CH₃ torsion in 3-fluoro-2-methylpyridine: the A–E splitting

The CH₃ group of 3-fluoro-2-methylpyridine (SMILES Cc1ncccc1F) turns about its C–C bond. In cm⁻¹, on 2π-periodic functions,

H = −5.35 d²/dφ² + V, V = 147(1 − cos 3φ)/2 − 2(1 − cos 6φ)/2.

V was fitted to MP2/def2-TZVP energies along a relaxed scan, and F = 5.35 comes from the reduced moment of inertia; the rounded numbers define H.

H mixes the waves exp(imφ) only within a class of m modulo 3. Let E_A and E_E be the lowest levels for m ≡ 0 and m ≡ 1, and bound δ = E_E − E_A. All claims are about this model, not about experiment.

Bounds, including derived ones, are rounded outwards (lower ones down, upper ones up). Widths, ratios and the difference of two Ritz values come from the printed numbers.

With c = cos 3φ, V = 71.5 − 73.5c + 2c² ≥ 0. The positive function exp(bc) has local energy Hψ/ψ = V + 48.15(bc − b²(1 − c²)). At b = 0.72 that is 46.53904 − 38.832c + 26.96096c², least at c = 0.720, so by Barta's inequality both levels are at least 32.55.

In plane waves the diagonal is 5.35m² + 72.5, and m is coupled to m ± 3 by −36.75 and to m ± 6 by 0.5. For E_E keep the 3 waves m = −2, 1, 4, whose diagonal entries are 93.9, 77.85, 158.1. The lowest eigenvector of this block is about (0.551, 0.797, 0.248), and gives E_E ≤ 41.01.

Since V ≥ 0 and E_E ≤ 41.1, on the omitted waves H − E_E is at least the diagonal matrix 5.35m² − 41.1, which is 92.65 at m = −5, 221.05 at m = 7, 301.3 at m = −8 and 493.9 at m = 10, and larger beyond. Eliminating them (a Schur complement) therefore takes at most Σₘ H_am H_mb/(5.35m² − 41.1) from the block, as a matrix in a and b. The corners lose 36.75²/92.65 + 0.5²/301.3 = 14.578 at m = −2 and 36.75²/221.05 + 0.5²/493.9 = 6.1103 at m = 4; the off-diagonal entries beside them lose −0.198 and −0.0831, and the diagonal loses 0.00383 at m = 1. With 35.82 subtracted from its diagonal, the lowered block has the positive pivots 43.50, 11.31, 0.045. So E_E ≥ 35.82.

Keeping more waves of least |m| in each class gives:

waves | E_A | E_E | δ | width/final δ | time
1 | ≤ 72.5 | ≤ 77.9 | no bound | – | 1 ms
3 | [36.91, 39.45] | [35.82, 41.01] | [−3.7, 4.1] | 18 | 7 ms
5 | [37.748, 37.771] | [38.166, 38.232] | [0.395, 0.484] | 0.21 | 20 ms
7 | [37.751753, 37.751802] | [38.17882, 38.17905] | [0.42701, 0.42730] | 0.00068 | 30 ms
9 | [37.7517575, 37.7517577] | [38.1788475, 38.1788478] | [0.4270898, 0.4270903] | 1.2×10⁻⁶ | 40 ms

With 1 wave the omitted floor, 48.15 at |m| = 3, is not above the rounded upper bound 72.5, so E_A has no Schur bound. Barta's bound misses E_A by 5.2, or 12 times δ, and the Schur bound overtakes it with 3 waves. The two levels' brackets separate with 5 waves. The difference of two Ritz values is no bound: with 3 waves it is 1.6. For 3-fluoro-2-methylpyridine the splitting is 12.803 to 12.804 GHz, 0.0798 of the free rotor's value 5.35 cm⁻¹.

Changing one thing at a time:

change | waves | E_A | δ | lower end/0.4270898
CD₃ (F = 2.73) | 11 | [27.805, 27.806] | [0.02378, 0.02379] | 0.0557
CT₃ (F = 1.85) | 13 | [23.121, 23.122] | [0.002737, 0.002738] | 0.00641
cos 6φ term dropped | 9 | [38.489, 38.490] | [0.419678, 0.419680] | 0.983
coefficient 147 lowered to 120 | 7 | [33.427, 33.428] | [0.7007, 0.7009] | 1.64
coefficient 147 raised to 170 | 9 | [41.073, 41.074] | [0.2857, 0.2858] | 0.669

Without the term in cos 6φ H is Mathieu's operator with q = 147/48.15 ≈ 3.05296. The deep-well formula 288.9·√(2/π)·q^(3/4)·exp(−4√q) gives 0.4908, which is 1.17 times the certified 0.419678.

Gaps and ratios use the printed bounds unless stated. Intermediate decimals and uncertified values are each rounded from full precision. The final splitting is the row with 9 waves.